Weighted clusters for the spin-1/2 Heisenberg model on a modulated checkerboard lattice, J = (0.3, 0.5, 1, 1)

Spins 1/2 sit on an infinite checkerboard lattice with a periodic pattern of couplings. Its 2D cell has four sites (A1 to A4), and A4(1,0) is A4 shifted by (1,0) cells. Each cell's twelve bonds form four symmetry classes:
class 1, J₁ = 0.3: A1–A4, A1–A4(1,0), A2–A3, A2–A3(1,0) (making chains)
class 2, J₂ = 0.5: A1–A3, A2–A4(1,−1) (making dimers)
class 3, J₃ = 1: A1–A3(1,1), A2–A4 (making dimers)
class 4, J₄ = 1: A1–A2, A1–A2(0,1), A3–A4, A3–A4(0,−1) (making chains)
H = Σ J Sᵢ·Sⱼ counts each bond once, with ħ = 1. Bound the ground-state energy per site, e.

Bounds are rounded outwards (lower ones down, upper ones up). Unless stated otherwise, gaps and percentages come from the printed numbers.

Let c₁, c₂, c₃, c₄ be the means of ⟨S·S⟩ over each class. Then e = 0.3 c₁ + 0.25 c₂ + 0.5 c₃ + c₄. Adding angular momenta shows 2c₄ ≥ −1 on a two-arm star (A1, A2, A2(0,1)), c₂ + 2c₄ ≥ −5/4 on a three-arm star (A1, A2, A3, A2(0,1)), c₂ + c₃ + 2c₄ ≥ −3/2 on a four-arm star (A1, A2, A3, A2(0,1), A3(1,1)) and c₁ + c₃ + c₄ ≥ −3/4 on a triangle (A1, A2, A4). Multiplying by 0.1, 0.05, 0.2 and 0.3 and summing gives e ≥ −0.6875.

Any state bounds e from above. These repeat a unit along the given cell vectors, perhaps with commuting or disjoint gates on top, so that interval arithmetic can evaluate them on the infinite lattice.
optimized unit | repeated by | e ≤
four unentangled spins | (1,0) (0,1) | −0.3625 + 10⁻⁶
four spins with 12 commuting gates exp(−iθSᶻSᶻ), one a bond, in local axes | (1,0) (0,1) | −0.5084
one 16-site cluster | (2,0) (1,−2) | −0.4973
one 16-site cluster joined by four 4-site gates | (2,1) (0,2) | −0.5274

For Anderson's cluster bound, spread one cell's total couplings, 1.2 for c₁, 1 for c₂, 2 for c₃ and 4 for c₄, over the matching terms in a cluster, to make an operator W. Averaged over its symmetry copies, ⟨W⟩ = 4e in the ground state, so e ≥ λ/4 for its lowest eigenvalue λ. The weights can be tuned, and other terms added with weights that cancel over equivalent places, since neither changes that average. These are five of 46 clusters tried with tuned weights, each the best trade-off of bound and simplicity in its size range, except III, picked as a weaker contrast:
I, a class-4 bond with four of its eight neighbours: A1, A2, A3, A4, A3(1,0), A2(0,1)
II, A1 with its six neighbours and one further site: A1, A2, A4, A3, A2(0,1), A4(1,0), A3(1,1), A3(0,1)
III, a square with six of its eight neighbours: A1, A2, A3(1,0), A4(1,0), A1(0,−1), A3(1,1), A2(0,1), A4(1,−1), A3, A1(1,0)
IV, A1 with its six neighbours and four further sites: A1, A2, A4, A3, A2(0,1), A4(1,0), A3(1,1), A3(0,1), A1(0,1), A4(0,1), A1(−1,0)
V, A1 with its six neighbours and six further sites: A1, A2, A4, A3, A2(0,1), A4(1,0), A3(1,1), A3(0,1), A1(−1,0), A2(−1,1), A1(0,1), A4(0,1), A3(1,0)

The table has certified lower bounds on e, with the number of free weights in brackets. The gap is from a row's best bound to the best trial state's energy, relative to that energy's magnitude, 0.5274.
cluster | sites | bonds by class | equal weights | tuned weights | added pair terms | added four-site terms | gap | seconds
I | 6 | 3+1+1+3 | −0.7762 | −0.6742 (4) | −0.6717 (6) | none free | 27% | <0.1
II | 8 | 5+2+2+5 | −0.6503 | −0.5865 (10) | −0.5846 (15) | −0.5832 (42) | 11% | 0.3
III | 10 | 6+4+2+6 | −0.6468 | −0.5933 (5) | −0.5889 (9) | −0.5880 (24) | 11% | 0.4
IV | 11 | 7+3+4+7 | −0.6385 | −0.5767 (17) | −0.5712 (37) | not run | 8.3% | 1
V | 13 | 9+4+4+9 | −0.6352 | −0.5739 (22) | −0.5696 (54) | not run | 8.0% | 12
On V, tuned weights close 57% of the gap from −0.6352 and added pair terms 4.0%. The 8 sites of II beat the 10 of III by 0.0048.

Number the sites of II from 1 to 8. Each row's terms share its weight evenly.
for | terms | equal weight | mean in a ground state of that W | tuned weight
c₁ | 1–3 | 0.24 | 0.123 | −0.463
c₁ | 1–6 | 0.24 | 0.225 | 0.054
c₁ | 2–4 | 0.24 | 0.245 | 0.818
c₁ | 5–7 | 0.24 | 0.246 | 0.794
c₁ | 5–8 | 0.24 | 0.081 | −0.003
c₂ | 1–4 | 0.5 | −0.222 | 0.982
c₂ | 5–6 | 0.5 | −0.450 | 0.018
c₃ | 1–7 | 1 | −0.399 | 1.509
c₃ | 2–3 | 1 | −0.435 | 0.491
c₄ | 1–2 | 0.8 | −0.281 | 1.53
c₄ | 1–5 | 0.8 | −0.450 | 1.572
c₄ | 3–4 | 0.8 | −0.385 | 0.458
c₄ | 3–8 | 0.8 | −0.410 | 0.423
c₄ | 6–7 | 0.8 | −0.539 | 0.017
Equal weights let c₄ be −0.539 on 6–7 but −0.281 on the equivalent 1–2. Tuning gives these two terms the weights 0.017 and 1.5, and both means become −0.398 in a mixture of the tuned W's lowest states. For total Sᶻ = 0, 1, 2, 3, 4, W's lowest levels are −2.3458, −2.3458, −2.3456, −1.3758, 2.0500. With these rounded weights, interval Cholesky factorization proves W ≥ −2.3459, so e ≥ −0.5865.

That optimum still tells apart operators that the lattice makes equivalent. Added terms equalize the sets (a), (b) and (c) in turn, each the best of up to four tried, using three of the five further free weights.
set | added terms | mean just before its turn | weight
(a) | S·S on 1–8 | −0.161 | 0.178
(a) | S·S on 2–6 | −0.279 | −0.178
(b) | S·S on 4–6 | −0.444 | −0.041
(b) | S·S on 6–8 | −0.310 | 0.041
(c) | S·S on 3–6 | 0.218 | 0.118
(c) | S·S on 7–8 | 0.211 | −0.118
The 14 earlier weights are now 0.135, −0.432, 0.685, 0.922, −0.11, 1.012, −0.012, 1.66, 0.34, 1.754, 1.744, 0.272, 0.246, −0.016. With this rounding, W ≥ −2.3393, so e ≥ −0.5849, a gain of 0.0016. With unrounded weights, the three steps bring 48%, 42% and 10% of the gain. The table's −0.5846 comes from a separate certificate, with all 15 free weights tuned to seven decimals.

The best lower bound is the table's entry for V with added pair terms, whose certificate isn't printed. So −0.5696 ≤ e ≤ −0.5274, which is 0.1649 to 0.2071 below the unentangled state's −0.3625. Diagonalizing 20 sites with periods (2,−1) (1,2) gives an uncertified −0.5549.
uncertified mean | optimum of cluster V | best trial state | difference × coefficient in e
c₁ | 0.1821 | 0.1860 | 0.0012
c₂ | −0.2323 | −0.2150 | 0.0043
c₃ | −0.3298 | −0.3464 | −0.0083
c₄ | −0.4012 | −0.3563 | 0.0449
The last column adds up to 0.0421, which differs from cluster V's gap of 0.0422 owing to rounding.

Retuning cluster V, without added terms, at other values of J₄ gives these bounds, beside its uncertified means:
J₄ | e ≥ | c₁ | c₂ | c₃ | c₄
0.25 | −0.4061 | −0.03 | −0.26 | −0.67 | 0.02
0.5 | −0.4213 | 0.12 | −0.27 | −0.62 | −0.16
0.75 | −0.4816 | 0.19 | −0.27 | −0.46 | −0.32
1.25 | −0.6808 | 0.16 | −0.19 | −0.25 | −0.44
1.5 | −0.7944 | 0.14 | −0.16 | −0.20 | −0.46
2 | −1.0310 | 0.11 | −0.12 | −0.14 | −0.48
Used as a trial state at another J₄, the original ground state has energy e + (c₄)(J₄ − 1), which can't be below that row's bound. Since e ≤ −0.5274, J₄ = 2 gives c₄ ≥ (−1.0310 + 0.5274)/1 ≥ −0.504 and J₄ = 0.5 gives c₄ ≤ (−0.4213 + 0.5274)/(−0.5) ≤ −0.212.